Forces and potentials from energy bounds for ¹A₁, ³B₂ and ³A₁ in two electrons on charges 1/2, 3/2 and 1/2 (isosceles triangle with apex angle 120°, R = 3 bohr)

Two electrons move in the continuum around fixed point charges: X(1) and X(3) are each a distance R from X(2), at an angle of 120°, where R = 3. In atomic units Ĥ = h₁ + h₂ + 1/r₁₂, with h = −∇²/2 − (1/2)/r_X(1) − (3/2)/r_X(2) − (1/2)/r_X(3). Energies omit the Coulomb energy among the centres, 2·(3/4)/3 + (1/4)/5.196 ≈ 0.548. The point group is C2v, with X(1) at (0, 2.60, −0.90), X(2) at (0, 0, 0.60) and X(3) at (0, −2.60, −0.90). In each of the sectors ¹A₁ (totally symmetric), ³B₂ (transforming like y) and ³A₁, the levels are E₀ ≤ E₁ ≤ …, with each multiplet counted once. What does an enclosure of E₀ prove about the exact state?

Bounds are rounded outwards (lower ones and ρ down, upper ones up), and the factor 2λ + 2c − s is rounded up. Relative widths come from the printed numbers.

Certified lower bounds on the levels of h include −1.4604 (1a₁), −0.6680 (1b₂), −0.6507 (2a₁), −0.5136 (3a₁), −0.3668 (4a₁), −0.3620 (2b₂) and −0.3063 (3b₂). Their sums bound the levels of Ĥ, as the repulsion is positive. Bazley's projection, 1/r₁₂ ≥ (Q r₁₂ Q)⁻¹ with Q spanned by the pairs of 41 orbitals, restores part of it:

sector | some low configurations without repulsion | Bazley's E₀ ≥ | Bazley's E₁ ≥
¹A₁ | (1a₁)² −2.9208, 1a₁ 2a₁ −2.1111, 1a₁ 3a₁ −1.9740 | −2.1766 | −1.7465
³B₂ | 1a₁ 1b₂ −2.1284, 1a₁ 2b₂ −1.8224, 1a₁ 3b₂ −1.7667 | −1.7968 | −1.6094
³A₁ | 1a₁ 2a₁ −2.1111, 1a₁ 3a₁ −1.9740, 1a₁ 4a₁ −1.8272 | −1.7943 | −1.6732

A normalized ψ of K correlated Gaussians has λ = ⟨Ĥ⟩ and r = (Ĥ − λ)ψ. Even with half its kinetic energy, h is certified to stay above −2.8. So with T the electrons' kinetic energy and any s > 0, Ĥ + c ≥ (T + s)/2 for c = 5.6 + s/2. Given ρ ≤ E₁ and μ ≥ ⟨r|(Ĥ + c)⁻¹|r⟩, the weighted Temple inequality bounds λ − E₀ by ε = μ(ρ + c)/(ρ − λ). Where Bazley's bound on E₀ is closer, ε is the distance to that. The part χ of ψ orthogonal to the exact state lies above ρ and has ⟨χ|Ĥ − E₀|χ⟩ ≤ ε, so ‖χ‖² ≤ b = ε/(ρ − λ) and ⟨χ|T|χ⟩ ≤ τ = 2ε + (2λ + 2c − s)b. By hydrogen's inequality ⟨χ|1/r|χ⟩ ≤ ‖χ‖‖∇χ‖, its 1/r₁₂ is at most √(bτ), and its Σ1/r over both electrons twice that. For an operator A ≥ 0, √⟨A⟩ obeys the triangle inequality, so the exact mean lies between the two values (√⟨ψ|A|ψ⟩ ± √⟨χ|A|χ⟩)², once the larger is divided by 1 − b. Each step is rounded outwards, with μ covering the rounding of λ, and each ± has one more unit in its last digit for the rounding of the root before it.

¹A₁ has ρ = −1.747, s = 2 and c = 6.6. Some smaller bases give:

K | λ | μ | ε | b | τ | √(T in ψ) ± √τ | exact T
32 | −2.13935 | 0.000192 | 0.00238 | 0.00607 | 0.0469 | 1.212 ± 0.218 | [0.9, 2.1]
64 | −2.139437 | 1.62×10⁻⁵ | 0.000201 | 0.000513 | 0.00396 | 1.2121 ± 0.0631 | [1.32, 1.63]
128 | −2.1394431 | 1.43×10⁻⁶ | 0.0000177 | 4.52×10⁻⁵ | 0.000349 | 1.2121 ± 0.0188 | [1.423, 1.516]

At K = 256 (90 s), λ = −2.13944356 and μ = 2.47×10⁻⁷. Rounding up, ε = 0.00000306, b = 0.00000306/0.39244356 = 7.80×10⁻⁶, τ = 2·0.00000306 + 6.93·7.80×10⁻⁶ = 6.02×10⁻⁵ and √(bτ) = 2.17×10⁻⁵.

A | mean in ψ | its root ± √(bound in χ) | exact mean | relative width
T | 1.469202 | 1.21211 ± 0.00777 | [1.450, 1.489] | 2.7%
1/r₁₂ | 0.632700 | 0.79542 ± 0.00467 | [0.625, 0.641] | 2.5%
Σ1/r_X(1) | 0.690439 | 0.83093 ± 0.00660 | [0.679, 0.702] | 3.3%
Σ1/r_X(2) | 2.367272 | 1.53859 ± 0.00660 | [2.346, 2.388] | 1.8%

³B₂ has ρ = −1.61, s = 2 and c = 6.6. Some smaller bases give:

K | λ | μ | ε | b | τ | √(T in ψ) ± √τ | exact T
32 | −1.79373 | 0.000259 | 0.00307 | 0.0168 | 0.135 | 1.161 ± 0.369 | [0.6, 2.4]
64 | −1.793845 | 2.49×10⁻⁵ | 0.000676 | 0.00368 | 0.0294 | 1.161 ± 0.173 | [0.97, 1.79]
128 | −1.7938553 | 3.43×10⁻⁶ | 0.0000931 | 0.000507 | 0.00405 | 1.1612 ± 0.0638 | [1.20, 1.51]

At K = 256 (89 s), λ = −1.7938565 and μ = 6.75×10⁻⁷. Rounding up, ε = 0.0000184, b = 0.0000184/0.1838565 = 0.000101, τ = 2·0.0000184 + 7.62·0.000101 = 0.000807 and √(bτ) = 0.000286.

A | mean in ψ | its root ± √(bound in χ) | exact mean | relative width
T | 1.34850 | 1.1612 ± 0.0286 | [1.28, 1.42] | 10%
1/r₁₂ | 0.30004 | 0.5478 ± 0.0171 | [0.281, 0.320] | 13%
Σ1/r_X(1) | 0.76277 | 0.8734 ± 0.0241 | [0.721, 0.806] | 11%
Σ1/r_X(2) | 1.78642 | 1.3366 ± 0.0241 | [1.72, 1.86] | 7.8%

³A₁ has ρ = −1.674, s = 2 and c = 6.6. Some smaller bases give:

K | λ | μ | ε | b | τ | √(T in ψ) ± √τ | exact T
32 | −1.7912 | 0.000432 | 0.0031 | 0.0265 | 0.209 | 1.184 ± 0.459 | [0.5, 2.8]
64 | −1.79145 | 5.19×10⁻⁵ | 0.00218 | 0.0186 | 0.147 | 1.184 ± 0.385 | [0.6, 2.6]
128 | −1.791472 | 5.61×10⁻⁶ | 0.000236 | 0.00201 | 0.0158 | 1.184 ± 0.127 | [1.11, 1.73]

At K = 256 (80 s), λ = −1.7914741 and μ = 9.58×10⁻⁷. Rounding up, ε = 0.0000402, b = 0.0000402/0.1174741 = 0.000343, τ = 2·0.0000402 + 7.62·0.000343 = 0.00270 and √(bτ) = 0.000963.

A | mean in ψ | its root ± √(bound in χ) | exact mean | relative width
T | 1.40196 | 1.1840 ± 0.0521 | [1.28, 1.53] | 18%
1/r₁₂ | 0.28589 | 0.5347 ± 0.0312 | [0.253, 0.321] | 24%
Σ1/r_X(1) | 0.72210 | 0.8498 ± 0.0440 | [0.64, 0.80] | 22%
Σ1/r_X(2) | 1.83815 | 1.3558 ± 0.0440 | [1.72, 1.97] | 14%

The total energy E is E₀ ∈ [λ − ε, λ] plus the centres' own [0.5481, 0.5482]. The virial theorem gives the force on a uniform stretch, −R dE/dR = E + ⟨T⟩:

state | E | E + ⟨T⟩ | dE/dR | the frame tends to
¹A₁ | [−1.5914, −1.5912] | [−0.1414, −0.1022] | [0.034, 0.048] | shrink
³B₂ | [−1.2458, −1.2456] | [0.0342, 0.1744] | [−0.059, −0.011] | expand
³A₁ | [−1.2435, −1.2432] | [0.0365, 0.2868] | [−0.096, −0.012] | expand

The exact means are ordered (with chains of overlapping ones in braces) as follows.
T: {³B₂, ³A₁, ¹A₁}, where ³B₂ lies below ¹A₁
1/r₁₂: {³A₁, ³B₂} < ¹A₁
Σ1/r_X(1): {³A₁, ¹A₁, ³B₂}, where ¹A₁ lies below ³B₂
Σ1/r_X(2): {³B₂, ³A₁} < ¹A₁